¹⁹⁷Pb in the i13/2–p3/2–f5/2–p1/2 shell model with a contact force

¹⁹⁷Pb is modelled as 15 neutrons outside an inert ¹⁸²Pb core, in the finite basis of the orbits 0i13/2, 2p3/2, 1f5/2 and 2p1/2 at ε = 0, 0.7, 1 and 1.6 MeV. They interact only through the contact force −C b³ δ(r₁ − r₂), for oscillator orbitals of length b, with C = 50 MeV. Bound the ground-state energy E, the lowest of 374,785 levels.

Bounds are rounded outwards (lower ones down, upper ones up). Gaps come from the printed numbers.

Some diagonal elements of the interaction V, in MeV:
i13/2–i13/2, J = 0, 2, 4, 6, 8, 10, 12: −2.35, −0.58, −0.31, −0.20, −0.14, −0.09, −0.06
i13/2–p3/2, J = 5…8: −0.30, 0, −0.10, 0
i13/2–f5/2, J = 4…9: 0, −0.06, 0, −0.12, 0, −0.32
p3/2–p3/2, J = 0, 2: −1.45, −0.29
p3/2–f5/2, J = 1…4: 0, −0.09, 0, −0.31
f5/2–f5/2, J = 0, 2, 4: −1.30, −0.30, −0.12
Between J = 0 pairs in i13/2, p3/2, f5/2, p1/2, V ≈ [−2.35, −0.64, −0.93, −0.45; −0.64, −1.45, −0.66, −1.02; −0.93, −0.66, −1.30, −0.46; −0.45, −1.02, −0.46, −0.72].

Average over all determinants of (i13/2)¹⁴ (p3/2)¹. Pair counts times means of the unrounded V are 91·(−0.1807) for i13/2–i13/2 and 14·(−0.0852) for i13/2–p3/2. With Σε = 0.7, this centroid gives E ≤ −16.93.

H is the sum over 105 pairs of V + (ε₁ + ε₂)/14, whose lowest eigenvalues are at least −3.602 (J = 0⁺), −1.395 (J = 0⁺), −1.114 (J = 2⁺), −0.536 (J = 0⁺), −0.502 (J = 2⁺) and −0.478 (J = 4⁺). So E ≥ 105·(−3.602) ≥ −378.21. By Sasaki's bound one pair state holds at most (15 − 1)/2 = 7 pairs, so filling the multiplets gives E ≥ 7·(−3.602) + 7·(−1.395) + 35·(−1.114) + 7·(−0.536) + 35·(−0.502) + 14·(−0.478) ≥ −101.99.

Minimizing ⟨H⟩ over two-body density matrices that obey necessary conditions gives a lower bound. Coupled to good angular momentum, the matrix has 67 entries. D, Q and G require ⟨O†O⟩ ≥ 0 for O = aa, a†a† and a†a, and T1 and T2 require ⟨O†O + OO†⟩ ≥ 0 for a†a†a† and a†a†a, in blocks labelled by the rank and parity of O. Where a row's optimum clearly violates a block not yet imposed, one is named.
conditions | blocks, largest size | E ≥ | gap | violated eigenvalue | time
D | 15, 6 | −378.15 | 12574% | G(1⁺): −11 | 30 ms
DQ | 30, 6 | −202.09 | 6397% | G(1⁺): −4.5 | 60 ms
DG | 35, 9 | −21.76 | 69% | Q(0⁺): −0.13 | 70 ms
DQG | 50, 9 | −21.72 | 68% | T2(3/2⁻): −0.14 | 90 ms
+T1 | 80, 16 | −21.70 | 67% | T2(3/2⁻): −0.084 | 0.2 s
+T2 | 115, 50 | −21.52 | 61% | – | 1 s
From above, Hartree–Fock (0.1 s) gives −16.93 and diagonalization in the better parity sector (187,467 states, 15 s) gives −19.78. So −21.52 ≤ E ≤ −19.78 MeV, with the lower bound from the +T2 row, whose own certificate isn't printed. Gaps to that upper bound are shares of 2.85 MeV, the trial state's gain below the centroid.

In the trial state, the DQG certificate's squares make up its gap of 1.94 MeV (G 94%, Q 5%, D 1%). Of its 20 G blocks, these matter most. Listed, from unrounded values, are the lowest eigenvalue at the DQ optimum, the MeV lost if the block is dropped, its squares' value in the trial state, and the main transitions in its leading square.
block | eigenvalue | loss | value | transitions
(1⁺) | −4.50 | 6.0 | 0.56 | 49% i13/2→i13/2, 20% p3/2→p3/2, 10% p1/2→p1/2
(3⁺) | −4.50 | 0.82 | 0.42 | 84% i13/2→i13/2, 9% p3/2→p3/2
(9⁺) | −3.38 | 0.18 | 0.001 | 100% i13/2→i13/2
(4⁻) | −3.73 | 0.041 | 0.27 | 77% f5/2→i13/2, 23% i13/2→f5/2
(5⁻) | −3.89 | 0.021 | 0.09 | 54% p3/2→i13/2, 22% i13/2→p3/2, 20% f5/2→i13/2
(7⁻) | −3.89 | 0.017 | 0.06 | 46% p1/2→i13/2, 23% p3/2→i13/2, 10% f5/2→i13/2
(2⁺) | −4.50 | 0.012 | 0.23 | 51% p1/2→p3/2, 23% p3/2→p1/2, 16% p1/2→f5/2
(5⁺) | −4.12 | 0.012 | 0.003 | 99% i13/2→i13/2

The orbits' occupations (uncertified), and the number of pairs in the fullest J = 0 state, with I the total spin:
optimum | i13/2 | p3/2 | f5/2 | p1/2 | pairs | ⟨I²⟩
DQ | 8.75 | 2.00 | 3.25 | 1.00 | 55.14 | −2595.6
DQG | 10.75 | 1.95 | 1.78 | 0.52 | 3.16 | 0.006
+T1 | 10.73 | 1.96 | 1.80 | 0.52 | 3.19 | 0.0
+T2 | 10.40 | 2.05 | 1.98 | 0.57 | 3.32 | 0.03
Hartree–Fock | 14.00 | 1.00 | 0 | 0 | 1.00 | 3.8
diagonalization | 10.38 | 1.94 | 2.18 | 0.50 | 2.93 | 8.8
The +T2 optimum is still no state, as an odd number of nucleons has ⟨I²⟩ ≥ 3/4.

With ⟨H⟩ ≤ −19.78 added, the last rung proves that the lowest state has, on average, 7.26 to 13.46 nucleons in i13/2, 0.15 to 3.84 in p3/2, 0.09 to 4.46 in f5/2 and 0.00 to 1.87 in p1/2. So i13/2 holds at least 0.54 fewer than the 14 of simple filling.